Second-order bounds on the occupation of π₄ in CH₂CHCHCHCHO

C₅H₆O is the planar all-trans zigzag CH₂–CH–CH–CH–CH–O, numbered 1 to 6 in that order. Its chain bonds lie in the yz plane at ±30° to +y, with the even atoms towards +z, and all its angles are 120°. It has C1–C2 = 1.35, C2–C3 = 1.46, C3–C4 = 1.36, C4–C5 = 1.47, C5–O6 = 1.22 and C–H = 1.09 Å. Ĥ is the Coulomb Hamiltonian of 6 π electrons (38 more are frozen) in 6 orbitals: π₁² π₂² π₃² of Hartree–Fock (RHF) in cc-pVDZ, and the 3 virtual π combinations closest to the STO-3G space. Its rounded integrals define a finite-basis problem, not the continuum one. Energies are in Eh, with totals counted from E(RHF) = −267.669 Eh. The Fock levels are π₁ −0.531 (46% on O6), π₂ −0.453 (32% on C2), π₃ −0.336, π₄ 0.145 (26% on C3), π₅ 0.286 (30% on C5) and π₆ 0.386. Percentages are uncertified weights of orbitals on atoms and, below, of vectors in excitations i → a of the RHF determinant (only the largest are listed).

ψ is the lowest of 175 ¹A′ states (in Cs), and A is the occupation of π₄, the number of electrons in that orbital. Operators are projected on these states. Enclose ⟨A⟩ in ψ with a width quadratic in the error of the trial states φ: configuration interaction truncated by excitation rank. A sharp floor under the second level may be used. Bounds are rounded outwards. Widths are taken from the printed bounds; other table entries, intermediate steps and diagnostics use unrounded values.

As exceptions, shares of the width and ratios quoted in the text come from the printed numbers. The bound s on the sine of φ's angle to ψ is rounded up.

The one-electron matrix of A has the rounded eigenvalues 0 (×5), 1. Filling the unrounded ones from either end with 3 pairs gives A₋ = 0 ≤ A ≤ A₊ = 2. The second ¹A′ level (21% π₃² → π₄²), rounded down, is β = 0.234. A verified Cholesky factorization of Ĥ − β plus a rank-one term proves that only ψ lies below it (this step needs the whole matrix, and is not timed below). Let E and a be the means in φ, r = (Ĥ − E)φ, σ = ‖r‖ and f = (A − a)φ. By Temple and Eckart, the sine of φ's angle to ψ is at most s = σ/√(σ² + (β − E)²).

For x ⊥ φ, subtracting [Ĥ, |x⟩⟨φ| − |φ⟩⟨x|] from A leaves ⟨A⟩ unchanged since ψ is an eigenstate (the hypervirial theorem). In φ, the mean becomes a′ = a − 2⟨r, x⟩ and the spread ρ = ‖f − Kx‖, where K is Ĥ − E projected off φ. Splitting ψ along and across φ then puts ⟨A⟩ between a′ ∓ 2sρ + s²(A∓ − a′ ∓ 2σ‖x‖), and solving Kx ≈ f removes the term linear in s.

CISDTQ has E = −0.0789 and σ = 0.01382, so s = 0.01382/√(0.01382² + 0.3129²) ≈ 0.0442. It has a = 0.10608, ‖f‖ = 0.3903 and ⟨r, f⟩ = 0. On f, K has mean 0.67849 and root mean square 0.71708, so the best multiple is x = (0.67849/0.71708²) f = 1.32 f, with ρ = 0.3903×√(1 − (0.67849/0.71708)²) ≈ 0.126. With x minimizing ρ among m vectors f, Kf, …:
m | ms | ρ | ‖x‖ | a′ | 2sρ | lower | upper
0 | – | 0.390 | 0 | 0.10608 | 0.0344 | 0.071 | 0.145
1 | 0.8 | 0.126 | 0.515 | 0.10608 | 0.0111 | 0.094 | 0.121
2 | 3 | 0.0702 | 0.610 | 0.10674 | 0.00619 | 0.100 | 0.117
4 | 5 | 0.0203 | 0.687 | 0.10639 | 0.00179 | 0.1043 | 0.1120
8 | 7 | 0.00131 | 0.703 | 0.10639 | 0.000116 | 0.1060 | 0.1103
16 | 10 | 4.98×10⁻⁶ | 0.703 | 0.10639 | 4.40×10⁻⁷ | 0.1061 | 0.1102

At m = 8 the bounds are 0.10639 − 0.000116 − 0.00195×(0.106 + 0.019) and 0.10639 + 0.000116 + 0.00195×(1.894 + 0.019). The two terms in ρ are then 5.4% of the width, against 93% at m = 0. The last x is 48% π₃² → π₄², 5.8% RHF and 4.9% π₂ π₃ → π₄ π₅, and its largest contributions to a′ − a are 0.00024 (π₁² π₂² π₃² → π₄² π₅² π₆²) and 2.5×10⁻⁵ (π₁² π₂² π₃ → π₄² π₅ π₆²).

Diagonalization gives 0.1065, from which these errors are counted. Each row uses the first m within 15% of its best width, and the last column divides its width by 0.106, the distance from RHF's 0 to the uncertified true 0.106 (A₋ or A₊ marks a bound no better than that):
φ | dimension | σ | s | error of a | of the last a′ | width at m = 0 | m used | lower | upper | relative width
RHF | 1 | 0.245 | 0.724 | −0.11 | −0.11 | 1.1 | 0 | A₋ | 1.1 | 10
CISD | 55 | 0.0835 | 0.262 | −0.017 | −0.0054 | 0.41 | 8 | 0.08 | 0.24 | 1.5
CISDT | 120 | 0.0819 | 0.257 | −0.015 | −0.0047 | 0.41 | 8 | 0.08 | 0.24 | 1.5
CISDTQ | 165 | 0.0138 | 0.0442 | −0.00038 | −6.8×10⁻⁵ | 0.074 | 8 | 0.1060 | 0.1103 | 0.041
CISDTQ5 | 174 | 0.0125 | 0.0401 | −0.00030 | −5.0×10⁻⁵ | 0.067 | 8 | 0.1061 | 0.1096 | 0.033

For RHF the commutator gains less than 15%. From CISD to CISDTQ5, s falls 6.5-fold, the plain width 6.1-fold and the corrected one 46-fold. The largest changes of occupation from RHF are π₁ −0.058, π₂ −0.061, π₃ −0.095, π₄ +0.106 and π₅ +0.064 (uncertified).

Changing C3–C4 from 1.36 Å, with new orbitals, CISDTQ5 gives:
C3–C4 | RHF | range | s | m | ρ | a′ | lower | upper
1.20 Å | 0 | [0, 2] | 0.032 | 8 | 0.00076 | 0.0874 | 0.0872 | 0.0894
1.50 Å | 0 | [0, 2] | 0.050 | 8 | 0.0020 | 0.1333 | 0.1327 | 0.1381
1.60 Å | 0 | [0, 2] | 0.057 | 8 | 0.0026 | 0.1580 | 0.1571 | 0.1643

So ⟨A⟩ rises at each step from 1.20 Å to 1.60 Å.